Proving Temple's hypothesis for ¹A₁, ³B₂ and ¹B₂ in Li₂⁴⁺ beside a charge −1 (isosceles triangle with apex angle 90°, R = 0.6 bohr)

Two electrons move in the continuum around fixed point charges: Li(1) and Li(2) are each a distance R from X, at an angle of 90°, where R = 0.6. In atomic units Ĥ = h₁ + h₂ + 1/r₁₂, with h = −∇²/2 − 3/r_Li(1) + 1/r_X − 3/r_Li(2). Energies omit the Coulomb energy among the centres, −2·3/0.6 + 9/0.8485 ≈ 0.607. The point group is C2v, with Li(1) at (0, 0.42, −0.06), X at (0, 0, 0.36) and Li(2) at (0, −0.42, −0.06). In each of the sectors ¹A₁ (totally symmetric), ³B₂ (transforming like y) and ¹B₂, the levels are E₀ ≤ E₁ ≤ …, with each multiplet counted once. How much repulsion must a bound on E₁ keep for Temple's inequality to bound E₀?

Bounds are rounded outwards (lower ones and ρ down, upper ones up). Gaps and widths come from the printed numbers, and the gaps are rounded up.

For a normalized ψ of K symmetrized correlated Gaussians, λ = ⟨Ĥ⟩ is an upper bound and r = (Ĥ − λ)ψ is the residual. If λ < ρ ≤ E₁, then (Ĥ − E₀)(Ĥ − ρ) ≥ 0, which gives Temple's E₀ ≥ λ − ‖r‖²/(ρ − λ). Even with half its kinetic energy, h is certified to stay above −11.8. So with T the electrons' kinetic energy and any s > 0, Ĥ + c ≥ (T + s)/2 for c = 23.6 + s/2. Dividing the product by Ĥ + c discounts the residual's short wavelengths, and gives the weighted bound E₀ ≥ λ − μ(ρ + c)/(ρ − λ) for a certified μ ≥ 2⟨r|(T + s)⁻¹|r⟩. Both norms are rounded up far enough to cover the rounding of λ.

The states of h below −1.04 are counted by the eigenvalues above 1 of its Birman–Schwinger kernel. Expanding that in 1518 Sturmians, with a bound on the rest, shows that eigenvalue number 15 is at most 0.938, so there are only 14: 7×a₁ + 3×b₂ + 3×b₁ + a₂. Gaussian orbitals |i⟩ approximate those, and 2×b₂ + a₂ + 3×a₁ + b₁ more, marked °, allow for correlation. Bounds on their residuals prove h ≥ Σ eᵢ|i⟩⟨i| − 1.04(1 − P), where P projects on all 21. These are the main ones used below, with their radius about the centre of |charge|, their mean inverse distance from each kind of centre (which shows where they sit) and their e:

orbital | √⟨r²⟩ | ⟨1/r_Li(1)⟩ | ⟨1/r_X⟩ | e
1a₁ | 0.627 | 2.20 | 1.61 | −7.185
1b₂ | 0.803 | 2.08 | 1.31 | −4.892
2a₁ | 1.40 | 0.92 | 0.93 | −2.560
3a₁ | 1.8 | 0.77 | 0.74 | −2.261
2b₂ | 2.2 | 0.68 | 0.56 | −1.709
3b₂ | 2.2 | 0.58 | 0.58 | −1.423
6a₁ | 3.1 | 0.45 | 0.46 | −1.221
4b₂° | 1.5 | 2.08 | 1.13 | −0.426
8a₁° | 1.4 | 1.59 | 1.25 | −0.281
9a₁° | 1.9 | 1.22 | 1.10 | −0.131

Without repulsion a configuration has its bare energy, the sum of its e. A state with an electron outside P is only known to lie above −7.185 − 1.04 = −8.225, a ceiling on every bound from these orbitals. Bazley's projection restores part of the repulsion: by Cauchy–Schwarz, 1/r₁₂ is at least the operator that is (Q r₁₂ Q)⁻¹ on a set Q of configurations and 0 elsewhere, so that replacement lowers every level. A bound is set either by an eigenvalue of the matrix inside Q or by something left outside. Q starts from the lowest two configurations. Each later step adds the lowest one outside if that holds the bound down, and otherwise the one that gains most at that step. The first few give a certificate: with their bare energies D on a diagonal and a rounded matrix M ≥ Q r₁₂ Q, completing squares in D + M⁻¹ − x leaves as many negative ones as there are eigenvalues below x. That is done with the exact M⁻¹ and shown rounded, without terms under 0.0005, and rounding M and x can leave it a little below the table's row for the same configurations. The conclusions use each table's last row, and not these short certificates. Each table also shows how far below λ the two bounds on E₀ fall with that ρ, rounded up.

¹A₁ has 10·11/2 (a₁⊗a₁) + 5·6/2 (b₂⊗b₂) + 4·5/2 (b₁⊗b₁) + 2·3/2 (a₂⊗a₂) = 83 configurations. With K = 256 (42 s), λ = −12.8120619, ‖r‖² = 0.396, s = 5, c = 26.1 and μ = 4.83×10⁻⁶.

added to Q | its bare energy | ρ set by | ρ | ρ − λ | Temple gap | weighted gap
nothing |  | (1b₂)² | −9.784 | 3.0280619 | 0.131 | 0.0000261
(1a₁)² | −7.185 − 7.185 = −14.370 | (1b₂)² | −9.784 | 3.0280619 | 0.131 | 0.0000261
(1b₂)² | −4.892 − 4.892 = −9.784 | 1a₁ 2a₁ | −9.745 | 3.0670619 | 0.130 | 0.0000258
1a₁ 2a₁ | −7.185 − 2.560 = −9.745 | 1a₁ 3a₁ | −9.446 | 3.3660619 | 0.118 | 0.0000239
1a₁ 3a₁ | −7.185 − 2.261 = −9.446 | Q's matrix | −8.994 | 3.8180619 | 0.104 | 0.0000217
1a₁ 6a₁ | −7.185 − 1.221 = −8.406 | Q's matrix | −8.973 | 3.8390619 | 0.104 | 0.0000216
1a₁ 9a₁° | −7.185 − 0.131 = −7.316 | Q's matrix | −8.944 | 3.8680619 | 0.103 | 0.0000215
all 83 |  | Q's matrix | −8.910 | 3.9020619 | 0.102 | 0.0000213

Dropping the repulsion already gives ρ > λ. For the first three, with x = −8.992:

rows of M | rows of M⁻¹, to four decimals | diagonal of D + M⁻¹ − x
0.795  −0.210  −0.042 | 1.3336  0.2780  0.0441 | −4.0444
−0.210  1.009  −0.009 | 0.2780  1.0491  0.0159 | 0.2571
−0.042  −0.009  1.328 | 0.0441  0.0159  0.7545 | 0.0015

The quadratic form is about −4.044(v₁ − 0.069v₂ − 0.011v₃)² + 0.276(v₂ + 0.069v₃)² + 0.0007v₃². Outside Q nothing is below 1a₁ 3a₁ at −9.446, so E₁ ≥ −9.446.

³B₂ has 10·5 (a₁⊗b₂) + 4·2 (b₁⊗a₂) = 58 configurations. With K = 256 (39 s), λ = −11.0809954, ‖r‖² = 0.418, s = 5, c = 26.1 and μ = 4.11×10⁻⁶.

added to Q | its bare energy | ρ set by | ρ | ρ − λ | Temple gap | weighted gap
nothing |  | 1a₁ 2b₂ | −8.894 | 2.1869954 | 0.192 | 0.0000324
1a₁ 1b₂ | −7.185 − 4.892 = −12.077 | 1a₁ 2b₂ | −8.894 | 2.1869954 | 0.192 | 0.0000324
1a₁ 2b₂ | −7.185 − 1.709 = −8.894 | 1a₁ 3b₂ | −8.608 | 2.4729954 | 0.170 | 0.0000291
1a₁ 3b₂ | −7.185 − 1.423 = −8.608 | Q's matrix | −8.424 | 2.6569954 | 0.158 | 0.0000274
1a₁ 4b₂° | −7.185 − 0.426 = −7.611 | Q's matrix | −8.397 | 2.6839954 | 0.156 | 0.0000272
1b₂ 3a₁ | −4.892 − 2.261 = −7.153 | Q's matrix | −8.394 | 2.6869954 | 0.156 | 0.0000271
1b₂ 8a₁° | −4.892 − 0.281 = −5.173 | Q's matrix | −8.391 | 2.6899954 | 0.156 | 0.0000271
all 58 |  | Q's matrix | −8.385 | 2.6959954 | 0.156 | 0.0000271

Dropping the repulsion already gives ρ > λ. For the first three, with x = −8.424:

rows of M | rows of M⁻¹, to four decimals | diagonal of D + M⁻¹ − x
1.125  −0.165  0.016 | 0.8990  0.0687  −0.0053 | −2.7540
−0.165  2.156  −0.045 | 0.0687  0.4693  0.0094 | −0.0007
0.016  −0.045  2.121 | −0.0053  0.0094  0.4717 | 0.2877

The quadratic form is about −2.754(v₁ − 0.025v₂ + 0.002v₃)² + 0.288(v₃ + 0.032v₂)² + 0.0007v₂². Outside Q nothing is below the ceiling at −8.225, so E₁ ≥ −8.424.

¹B₂ has 10·5 (a₁⊗b₂) + 4·2 (b₁⊗a₂) = 58 configurations. With K = 256 (41 s), λ = −10.2818910, ‖r‖² = 0.417, s = 5, c = 26.1 and μ = 6.79×10⁻⁶.

added to Q | its bare energy | ρ set by | ρ | ρ − λ | Temple gap | weighted gap
nothing |  | 1a₁ 2b₂ | −8.894 | 1.3878910 | 0.301 | 0.0000842
1a₁ 1b₂ | −7.185 − 4.892 = −12.077 | 1a₁ 2b₂ | −8.894 | 1.3878910 | 0.301 | 0.0000842
1a₁ 2b₂ | −7.185 − 1.709 = −8.894 | 1a₁ 3b₂ | −8.608 | 1.6738910 | 0.250 | 0.0000710
1a₁ 3b₂ | −7.185 − 1.423 = −8.608 | Q's matrix | −8.407 | 1.8748910 | 0.223 | 0.0000641
1a₁ 4b₂° | −7.185 − 0.426 = −7.611 | Q's matrix | −8.370 | 1.9118910 | 0.219 | 0.0000630
1b₂ 3a₁ | −4.892 − 2.261 = −7.153 | Q's matrix | −8.361 | 1.9208910 | 0.218 | 0.0000628
1b₂ 8a₁° | −4.892 − 0.281 = −5.173 | Q's matrix | −8.359 | 1.9228910 | 0.217 | 0.0000627
all 58 |  | Q's matrix | −8.345 | 1.9368910 | 0.216 | 0.0000623

Dropping the repulsion already gives ρ > λ. For the first three, with x = −8.407:

rows of M | rows of M⁻¹, to four decimals | diagonal of D + M⁻¹ − x
0.704  −0.203  0.022 | 1.4606  0.1379  −0.0123 | −2.2094
−0.203  2.146  −0.044 | 0.1379  0.4792  0.0085 | −0.0078
0.022  −0.044  2.116 | −0.0123  0.0085  0.4729 | 0.2719

The quadratic form is about −2.209(v₁ − 0.062v₂ + 0.006v₃)² + 0.272(v₃ + 0.029v₂)² + 0.0006v₂². Outside Q nothing is below the ceiling at −8.225, so E₁ ≥ −8.407.

Below, E₀ is enclosed by λ and the smallest gap. Separate Ritz calculations bound E₁ from above. The width of E₀'s enclosure is given relative to the ionization energy (the ion's ground energy, from a separate trial function, less this level's upper bound: −7.184 + 12.812 = 5.628 for ¹A₁, −7.184 + 11.080 = 3.896 for ³B₂, −7.184 + 10.281 = 3.097 for ¹B₂).

sector | leading configurations of E₀ → E₁ (uncertified) | E₀ | width | E₁ | E₁ − E₀
¹A₁ | (1a₁)² (98%) → 1a₁ 2a₁ (90%) | [−12.8120832, −12.8120619] | 0.00038% | [−8.91, −8.863] | [3.902, 3.950]
³B₂ | 1a₁ 1b₂ (over 99%) → 1a₁ 2b₂ (99%) | [−11.0810225, −11.0809954] | 0.00070% | [−8.385, −8.344] | [2.695, 2.738]
¹B₂ | 1a₁ 1b₂ (96%) → 1a₁ 2b₂ (96%) | [−10.2819533, −10.2818910] | 0.0020% | [−8.345, −8.260] | [1.936, 2.022]

The second Ritz value of ψ's Gaussians, −8.722 in ¹A₁ and −8.317 in ³B₂, is above E₁ and would be a false ρ. The lowest triplet is ³B₂, as the same methods give ³B₁ ≥ −9.066, ³A₁ ≥ −8.986 and at least −8.225 in every other sector.